Temple's bound for H₆⁵⁺ as a piece of the face-centred cubic lattice

Nuclei 1–6, each of charge 1, are fixed at (0,1,0), (1,0,0), (1,1,1), (2,1,0), (2,2,1) and (3,1,1), in units of 2.5/√2. An electron in ℝ³, at distances r₁, …, r₆ from them, has H = −½Δ − 1/r₁ − … − 1/r₆ in atomic units. We enclose its ground energy E from a trial function's mean ⟨H⟩ and variance σ².

Bounds are rounded outwards (lower ones down, upper ones up), and gaps come from the printed numbers. Each basis's ⟨H⟩ and Eckart's numerator are rounded up, and ρ and Eckart's denominator down.

The point group Ci makes the sites within {1,6}, {2,5} and {3,4} equivalent. The distances, which the sums use unrounded, are
site | to 1 | to 2 | to 3 | to 4 | to 5 | to 6 | others' charge/distance, summed | ⟨H⟩ in its 1s orbital
1 | 0 | 2.5 | 2.5 | 3.54 | 4.33 | 5.59 | 1.49 | −1.97
2 | 2.5 | 0 | 2.5 | 2.5 | 4.33 | 4.33 | 1.66 | −2.13
3 | 2.5 | 2.5 | 0 | 2.5 | 2.5 | 3.54 | 1.88 | −2.34

The ground state has no node, so the group leaves it unchanged, and all trial functions below are invariant too. If ρ is at most the next level of that symmetry, then ⟨(H−E)(H−ρ)⟩ ≥ 0, so E ≥ ⟨H⟩ − σ²/(ρ − ⟨H⟩) once ⟨H⟩ < ρ. Birman–Schwinger with N Sturmian shells on each of the 6 sites and a bounded tail certifies these floors under the first three such levels:
N | lowest | second | third | time
2 | −3.63 | −3.55 | −3.54 | 20 ms
4 | −2.68 | −2.18 | −2.12 | 30 ms
6 | −2.62 | −1.95 | −1.87 | 90 ms
8 | −2.61 | −1.91 | −1.83 | 0.4 s
10 | −2.603 | −1.899 | −1.808 | 2.9 s
So take ρ = −1.9.

As a first trial function u, add up
2e^(−0.5rᵢ²) + e^(−3rᵢ²) for i = 1,6;
5e^(−0.5rᵢ²) + 3e^(−3rᵢ²) for i = 2,5;
10e^(−0.5rᵢ²) + 5e^(−3rᵢ²) for i = 3,4.
With T = −½Δ and V = T − H, normalized u has ⟨T⟩ = 0.536, ⟨V⟩ = 3.072, ‖Tu‖² = 0.940, 2⟨Tu,Vu⟩ = 4.568 and ⟨V²⟩ = 10.443. So ⟨H⟩ is in [−2.536, −2.535] and σ² = ‖Hu‖² − ⟨H⟩² ≈ 0.940 − 4.568 + 10.443 − 6.429, from unrounded integrals, is at most 0.386, which gives E ≥ −2.536 − 0.386/0.635 ≥ −3.15.

Now give each site Gaussians with exponents 0.025×2.5ʲ, j = 0–31 for s, 1–10 for p, 1–6 for d and 2–4 for f, and keep their combinations of that symmetry; the interval integrals take 10 s. Temple uses the Ritz vector, and Lehmann's bound is Temple's maximized over the basis, which grows in j or in angular momentum, whichever gives the smaller σ². The split is the percentage of σ² within 0.12 of a site, from 0.12 to 1.2, and beyond 1.2 (uncertified).
basis | size | ⟨H⟩ | σ² ≤ | split | Temple | Lehmann | its gap/(−E)
s, j≤3 | 12 | −2.505 | 0.428 | 33/51/16 | −3.22 | −3.14 | 24%
s, j≤6 | 21 | −2.548 | 0.301 | 64/21/15 | −3.02 | −2.94 | 15%
s, j≤10 | 33 | −2.550 | 0.131 | 35/30/35 | −2.76 | −2.72 | 6.5%
sp, j≤10 | 123 | −2.5980 | 0.0440 | 89/5/6 | −2.662 | −2.657 | 2.3%
sp, j≤15 | 138 | −2.5980 | 0.00879 | 48/25/27 | −2.611 | −2.610 | 0.46%
spd, j≤15 | 228 | −2.59922 | 0.00454 | 92/4/4 | −2.6058 | −2.6054 | 0.24%
spd, j≤20 | 243 | −2.59922 | 0.000818 | 53/24/23 | −2.6004 | −2.6003 | 0.042%
spd, j≤25 | 258 | −2.599223 | 0.000453 | 14/44/42 | −2.59988 | −2.59971 | 0.019%
spdf, j≤25 | 321 | −2.5992737 | 8.38×10⁻⁵ | 57/23/20 | −2.599394 | −2.599372 | 0.0038%
spdf, j≤31 | 339 | −2.5992737 | 4.40×10⁻⁵ | 18/43/39 | −2.599337 | −2.599316 | 0.0016%
In the last row Temple's bound is 4.40×10⁻⁵/0.699 ≈ 6.3×10⁻⁵ under ⟨H⟩, and beats the Sturmian floor −2.603.

Raising the top exponent from 23283 to 2.3×10⁶ divides σ² by 5.6 and lifts Temple's bound by 0.0054, while the unrounded ⟨H⟩ moves by 7×10⁻⁹. A missing cusp costs variance in proportion to (charge × ψ)² at the site. The best ψ has |ψ| = 0.099 at {1,6}, |ψ| = 0.19 at {2,5} and |ψ| = 0.36 at {3,4}, which, counting every site, predicts shares of 6%, 20% and 74% (rounded to total 100%); within 0.12 of the sites, the row spd, j≤15 has 6%, 20% and 74%.

Leaving out some of the 339 functions moves the two unrounded bounds as follows:
left out | ⟨H⟩ rises by | Lehmann falls by
j>10 | 6.2×10⁻⁶ | 0.052
exponents up to 0.0625 | 3.1×10⁻⁷ | 2.0×10⁻⁶
p | 0.0013 | 0.0096
d | 0.00065 | 0.0029
f | 5.0×10⁻⁵ | 0.00034
those on {1,6} | 0.0027 | 0.0021
those on {2,5} | 0.0092 | 0.011
those on {3,4} | 0.041 | 0.025

The second level's floor from N = 2, −3.55, is under E itself and can't serve as ρ. With ρ = −2.18 from N = 4, Temple's last gap would be 0.00010 in place of 6.3×10⁻⁵. Ignoring symmetry, ρ couldn't exceed the first excited level, about −2.233 (uncertified), which would widen the gap at least 1.9-fold. Lehmann's method with two levels under ρ = −1.81 gives E ≥ −2.599311. Its floor for the second level of this symmetry, with the second Ritz value, puts that level in [−1.88721, −1.88683], which is [0.71206, 0.71249] above E. By Eckart's inequality, at most (⟨H⟩ − E)/(ρ − E) ≤ 3.8×10⁻⁵/0.699 ≤ 5.5×10⁻⁵ of the last Ritz vector's squared norm lies outside the true state. Altogether −2.599311 ≤ E ≤ −2.5992737.